Bounds without integrals for a Coulomb-plus-quadratic potential in three dimensions

(a) A particle in three dimensions has H = −∇² + V with V = 4r² − 16/r (ħ²/2m = 1). E₀ is its lowest energy. Enclose E₀ between the extremes of local energies.
(b) E₀ is its lowest energy with angular momentum ℓ = 1. The rest is as in (a).
(c) E₀ is its lowest energy with angular momentum ℓ = 3. The rest is as in (a).

Bounds are rounded outwards (lower ones down, upper ones up). Gaps and percentages come from the rounded numbers as printed.

(a) The ground state has no node, so work among radial states. Here ∇²ψ = ψ″ + 2ψ′/r, with weight r².

The positive function φ = exp(−∫W dr) has the local energy U = Hφ/φ = V + div W − W², where div W = W′ + 2W/r. Barta's inequality gives E₀ ≥ inf U. If φ has finite energy, its energy is an average of U, so E₀ ≤ sup U too.

With W = br + a, U = (4 − b²)r² − 2abr + 3b − a² + (2a − 16)/r, and inf U is largest near a = 8.00 and b = 0.0934. For W = r/12 + 8,
  div W = 1/4 + 16/r and W² = r²/144 + 4r/3 + 64
  U = 575r²/144 − 4r/3 − 255/4
  U + 958/15 = 575r²/144 − 4r/3 + 7/60 = (80/21)(r − 7/40)² + 185r²/1008 ≥ 0
so E₀ ≥ −958/15 > −63.87.

The same form can make sup U small instead. For W = 2r + 23/3,
  div W = 6 + 46/(3r) and W² = 4r² + 92r/3 + 529/9
  U = −92r/3 − 475/9 − 2/(3r)
  r(−185/3 − U) = 92r²/3 − 80r/9 + 2/3 = (92/3)(r − 10/69)² + 14/621 ≥ 0
so E₀ ≤ −185/3 < −61.66. Here φ = e^(−r² − 23r/3) decays.

So −63.87 ≤ E₀ ≤ −61.66, a gap of 3.4% of the kinetic energy (64.4). Numerically (uncertified) E₀ ≈ −63.813. On the same scale the lower bound misses it by 0.089%, and the upper by 3.3%.

(b) Writing ψ = rYf(r), with Y a spherical harmonic, makes f a radial function in 5 dimensions, with ∇²f = f″ + 4f′/r and weight r⁴.

The positive function φ = exp(−∫W dr) has the local energy U = Hφ/φ = V + div W − W², where div W = W′ + 4W/r.

With W = a, U = 4r² − a² + (4a − 16)/r, and inf U is largest near a = 4.21. For W = 13/3,
  div W = 52/(3r) and W² = 169/9
  U = 4r² − 169/9 + 4/(3r)
  r(U + 91/6) = 4r³ − 65r/18 + 4/3 = 4r(r − 1/2)² + 4(r − 83/144)² + 23/5184 ≥ 0
so E₀ ≥ −91/6 > −15.17.

With W = br + a, U = (4 − b²)r² − 2abr + 5b − a² + (4a − 16)/r, and inf U is largest near a = 4.00 and b = 0.538. For W = r/2 + 4,
  div W = 5/2 + 16/r and W² = r²/4 + 4r + 16
  U = 15r²/4 − 4r − 27/2
  U + 437/30 = 15r²/4 − 4r + 16/15 = (15/4)(r − 8/15)² ≥ 0
so E₀ ≥ −437/30 > −14.57.

The same form can make sup U small instead. For W = 2r + 3,
  div W = 10 + 12/r and W² = 4r² + 12r + 9
  U = −12r + 1 − 4/r
  r(−64/5 − U) = 12r² − 69r/5 + 4 = 12(r − 23/40)² + 13/400 ≥ 0
so E₀ ≤ −64/5 = −12.8. Here φ = e^(−r² − 3r) decays.

So −14.57 ≤ E₀ ≤ −12.80, a gap of 9.4% of the kinetic energy (18.9). Numerically (uncertified) E₀ ≈ −14.340. On the same scale the lower bounds −15.17 and −14.57 miss it by 4.4% and 1.2%, and the upper by 8.1%.

(c) Writing ψ = r³Yf(r), with Y a spherical harmonic, makes f a radial function in 9 dimensions, with ∇²f = f″ + 8f′/r and weight r⁸.

The positive function φ = exp(−∫W dr) has the local energy U = Hφ/φ = V + div W − W², where div W = W′ + 8W/r.

With W = a, U = 4r² − a² + (8a − 16)/r, and inf U is largest near a = 3.50. For W = 7/2,
  div W = 28/r and W² = 49/4
  U = 4r² − 49/4 + 12/r
  r(U − 27/8) = 4r³ − 125r/8 + 12 = 4r(r − 5/4)² + 10(r − 35/32)² + 19/512 ≥ 0
so E₀ ≥ 27/8 > 3.37.

With W = br + a, U = (4 − b²)r² − 2abr + 9b − a² + (8a − 16)/r, and inf U is largest near a = 2.00 and b = 1.35. For W = 4r/3 + 2,
  div W = 12 + 16/r and W² = 16r²/9 + 16r/3 + 4
  U = 20r²/9 − 16r/3 + 8
  U − 24/5 = 20r²/9 − 16r/3 + 16/5 = (20/9)(r − 6/5)² ≥ 0
so E₀ ≥ 24/5 = 4.8.

The same form can make sup U small instead. For W = 2r + 4/3,
  div W = 18 + 32/(3r) and W² = 4r² + 16r/3 + 16/9
  U = −16r/3 + 146/9 − 16/(3r)
  r(50/9 − U) = 16r²/3 − 32r/3 + 16/3 = (16/3)(r − 1)² ≥ 0
so E₀ ≤ 50/9 < 5.56. Here φ = e^(−r² − 4r/3) decays.

So 4.80 ≤ E₀ ≤ 5.56, a gap of 5.7% of the kinetic energy (13.4). Numerically (uncertified) E₀ ≈ 5.040. On the same scale the lower bounds 3.37 and 4.80 miss it by 12% and 1.8%, and the upper by 3.9%.